The order of 2 forms of HO₂P, by two-sided energy bounds

A. HOPO is a chain H–O–P–O′ with dihedral angle τ (0° is cis), with z pointing from O to P and H in the yz plane on the +y side. It has O–H = 0.98 Å, O–P = 1.64 Å, O′–P = 1.49 Å, ∠HOP = 113°, ∠O′PO = 110° and τ = 0°. Its state is the lowest ¹A′ in Cs, from 8a′² 9a′² 10a′² 11a′² 2a″² 12a′² 3a″² 13a′².
B. HOPO is a chain H–O–P–O′ with dihedral angle τ (0° is cis), with z pointing from O to P and H in the yz plane on the +y side. It has O–H = 0.97 Å, O–P = 1.65 Å, O′–P = 1.48 Å, ∠HOP = 112°, ∠O′PO = 108° and τ = 180°. Its state is the lowest ¹A′ in Cs, from 8a′² 9a′² 10a′² 11a′² 2a″² 12a′² 3a″² 13a′².

At each geometry Ĥ is the Coulomb Hamiltonian of 16 electrons (16 more are frozen) in 11 orbitals: the highest occupied orbitals of restricted Hartree–Fock in cc-pVTZ, and the virtual combinations that complete the STO-3G space by largest overlap, less the highest. Its rounded integrals define a finite-basis problem, not the continuum one. Bound the energy differences, in mEh, from k Lanczos steps on each Hartree–Fock (HF) determinant. Bounds are rounded outwards. Widths are taken from the printed bounds; other table entries, intermediate steps and diagnostics use unrounded values.

As exceptions, Ritz differences, bounds on differences and percentages based on them come from bounds that are already rounded. The percentage after “at least” is rounded down.

Count each spectrum from its own HF energy (−491.159 Eh for A), so that the first Lanczos element is a₁ = 0. Later diagonal elements are a_k, and off-diagonal ones b_k. β is the second level rounded down, proved by an untimed Cholesky factorization of the whole matrix with its lowest state lifted. Percentages are the largest uncertified weights of excitations.
form | HF energy | states | second level | β | largest part of b₁² | b₁ | a₂ | b₂
A | 0 | 4627 | 77% 3a″ → 4a″ | 264 | 8.6% 3a″² → 4a″² | 316.48 | 1813.37 | 901.83
B | 5.25252 | 4627 | 76% 3a″ → 4a″ | 270 | 9.5% 3a″² → 4a″² | 307.62 | 1802.10 | 913.69

The lowest Ritz value U is an upper bound, and Temple's U − σ²/(β − U) a lower one. Lehmann's, the best from the same moments, is the lowest level after adding the diagonal element that makes β an eigenvalue. Take k = 2. For A, U = 1813.37/2 − √(1813.37²/4 + 316.48²) ≈ −53.65, with the residual σ = 901.83×53.65/√(316.48² + 53.65²) = 150.73, so Temple gives −53.65 − 150.73²/317.65 ≈ −125.2. Lehmann's extra element is 264 + 901.83²/(1813.37 − 264 + 316.48²/264) = 685.7, which gives −110.9. For B, U = 1802.10/2 − √(1802.10²/4 + 307.62²) ≈ −51.06, with the residual σ = 913.69×51.06/√(307.62² + 51.06²) = 149.61, so Temple gives −51.06 − 149.61²/321.06 ≈ −120.8. Lehmann's extra element is 270 + 913.69²/(1802.10 − 270 + 307.62²/270) = 713.4, which gives −106.4.

To enclose the difference between B and A (uncertified, 8.092), start from that of the HF energies, add a bound on the first one's correlation energy, and subtract the opposite bound on the second's. The correlation energies shown use Lehmann's bound:
k | ms | correlation, A | correlation, B | Ritz difference (no bound) | Temple | Lehmann | width/difference
1 | 37 | [−379.4, 0] | [−350.5, 0] | 5.3 | [−345.3, 384.7] | [−345.3, 384.7] | 90
2 | 75 | [−110.9, −53.6] | [−106.4, −51.0] | 7.9 | [−62.0, 79.5] | [−47.6, 65.2] | 14
3 | 110 | [−78.6, −62.0] | [−75.5, −59.2] | 8.05 | [−17.1, 33.4] | [−8.3, 24.7] | 4.1
4 | 150 | [−70.7, −64.5] | [−67.9, −61.7] | 8.05 | [−3.1, 19.1] | [1.8, 14.3] | 1.5
6 | 220 | [−67.2, −66.1] | [−64.4, −63.2] | 8.15 | [5.7, 10.5] | [6.9, 9.3] | 0.30
8 | 290 | [−66.70, −66.46] | [−63.87, −63.62] | 8.09 | [7.46, 8.71] | [7.84, 8.34] | 0.062
10 | 360 | [−66.609, −66.560] | [−63.771, −63.719] | 8.09 | [7.947, 8.229] | [8.041, 8.143] | 0.013
12 | 430 | [−66.589, −66.579] | [−63.751, −63.739] | 8.09 | [8.066, 8.116] | [8.080, 8.103] | 0.0028

Against the uncertified −66.58 and −63.74, the printed upper bounds at k = 4 are off by 2.08 and 2.04, which cancel to 0.04 in their difference. In the enclosure they add, along with Lehmann's 4.12 and 4.16, to 12.4 before its own rounding. The first row to prove that B lies above A is k = 4. Correlation within this space raises the difference by at least 53%.

form | largest weights (uncertified) | correlation, k = 12 | above A | kJ/mol | CCSD(T), kJ/mol
A | 95% RHF | [−66.589, −66.579] | 0 | 0 | 0
B | 95% RHF and 1.0% 3a″² → 4a″² | [−63.751, −63.739] | [8.080, 8.103] | [21.21, 21.28] | 12.4

No other symmetry of the same spin in this space falls below these bounds. The last column, uncertified, correlates the valence electrons in all of cc-pVTZ. It puts B 42% below the middle of its interval, an effect of the small space that the bounds do not cover.